Quantum bond vibrations in a C₁₃H₉⁺ skeleton with one five-membered ring and two six-membered rings

In a Su–Schrieffer–Heeger model without Coulomb terms, 12 π electrons in all, each of spin ½, move on 13 carbon atoms, bonded along 1–2–3–4–5–6–7–8–9–10–1, 3–8, 5–13–12–11–6. The one-electron matrix h has −t on each of the 15 bonds, and each t is the coordinate of its own untruncated oscillator, with the potential (t − 1)²/κ and the quantum ω. In units of an unstrained bond's hopping, κ = 0.8 and ω = 0.05. Enclose the ground energy E, counted from the free oscillators' zero-point energy.

Bounds are rounded outwards (lower ones down, upper ones up), and both terms of a bond's energy are rounded so as to lower it. The tables' gaps come from the printed numbers.

At t = 1, det(x + h) = (x − 2)(x⁶ + 3x⁵ − 2x⁴ − 9x³ + x² + 6x − 1)(x⁶ − x⁵ − 6x⁴ + 3x³ + 9x² − 2x − 3). The occupied Hückel levels are −2.427, −2.000, −1.370, −1.321, −0.843, −0.771, which give −17.464. A Lewis structure that doubles 1–10, 3–4, 5–13, 6–7, 8–9, 11–12, at t = 1.8, gives E ≤ −6·2.8 = −16.8.

At any geometry the electrons' energy is at least −tr|X| − μ, with X = h − μ, and tr|X| ≤ tr(A + XA⁻¹X)/2 for every matrix A > 0. That is quadratic in the t's, so H lies above a set of softened harmonic oscillators. For μ = 0 and a diagonal A, each atom adds −A/2. A bond gains −ct², with c the mean of 1/A on its two atoms, and its ground energy is −c/(1 − κc) + (ω/2)(√(1 − κc) − 1).
A = 2.3, as in McClelland's bound, gives E ≥ −13·1.15 − 15(0.6667 + 0.0049) = −25.024. Better, take A = 2.2 on the nine atoms with two bonds and 2.6 on the four atoms with three bonds:
five bonds of type 2–2: c = 5/11, 1 − κc = 7/11, energy −0.7143 − 0.0051
eight bonds of type 2–3: c = 60/143, 1 − κc = 95/143, energy −0.6316 − 0.0047
two bonds of type 3–3: c = 5/13, 1 − κc = 9/13, energy −0.5556 − 0.0042
So E ≥ −(9·2.2 + 4·2.6)/2 − 5·0.7194 − 8·0.6363 − 2·0.5598 = −24.907.

From above, relaxing the bonds to t = 1 + κp, with p the bond order, moves the levels to −3.51, −2.94, −2.02, −1.98, −1.28, −1.19, at an elastic cost of 4.198. From the unrounded levels, that determinant gives E ≤ −21.635, and mixing in states with one phonon and one electron–hole pair gives E ≤ −21.668 (30 ms). The unrounded levels' HOMO–LUMO gap goes from 0.602 to 0.996. The tables give upper minus lower bound relative to the upper bound's gain over Hückel, here 4.204. The choice A = |X|, with μ at the Fermi level, makes the inequality exact at one geometry. At the relaxed one its diagonal is 2.03, 1.97, 2.31, 1.90, 2.26, 2.26, 1.90, 2.31, 1.97, 2.03, 1.79, 2.01, 1.79. The first two rows are worked above, and the last bound is a separate certificate with a full matrix A.
A | E ≥ | gap
a number | −25.024 | 80%
by number of bonds | −24.907 | 77%
|X| with every t ≈ 1.47 | no bound: the oscillators are unstable | undefined
|X| at the relaxed geometry | no bound: the oscillators are unstable | undefined
optimized (60 ms) | −21.784 | 2.8%

The optimized A leaves frequencies of 0.22, 0.39, 0.50, 0.53, 0.57, 0.57, 0.65, 0.65, 0.68, 0.71, 0.72, 0.76, 0.77, 0.79, 0.81 times ω. Against the determinant it loses 0.149, 3.8% of that in the potential's minimum and 96.2% in zero-point energy, while the phonon admixture gains 0.033. Uncertified:
bonds | Hückel p | relaxed t | mean t in the lower bound
1–2, 9–10 | 0.66 | 1.54 | 1.54
1–10 | 0.65 | 1.52 | 1.51
2–3, 8–9 | 0.60 | 1.49 | 1.48
3–4, 7–8 | 0.49 | 1.36 | 1.37
3–8 | 0.52 | 1.44 | 1.43
4–5, 6–7 | 0.67 | 1.58 | 1.56
5–6 | 0.46 | 1.34 | 1.34
5–13, 6–11 | 0.47 | 1.35 | 1.35
11–12, 12–13 | 0.66 | 1.53 | 1.53

one change | range of relaxed t | E ≥, relaxed A | E ≥, optimized A | E ≤ | gap
ω = 0.03 | as above | unstable | −21.727 | −21.655 | 1.7%
ω = 0.3 | as above | unstable | −22.429 | −21.804 | 14%
ω = 0.5 | as above | unstable | −22.889 | −21.891 | 23%
ω = 1 | as above | unstable | −23.920 | −22.062 | 40%
κ = 0.1 | 1.05 to 1.07 | −18.005 | −18.005 | −17.988 | 3.2%
κ = 0.2 | 1.09 to 1.14 | −18.546 | −18.545 | −18.513 | 3.1%
κ = 0.3 | 1.14 to 1.21 | −19.086 | −19.084 | −19.037 | 3.0%
κ = 1.2 | 1.48 to 1.90 | unstable | −23.980 | −23.783 | 3.1%
κ = 1.5 | 1.58 to 2.15 | unstable | −25.664 | −25.375 | 3.7%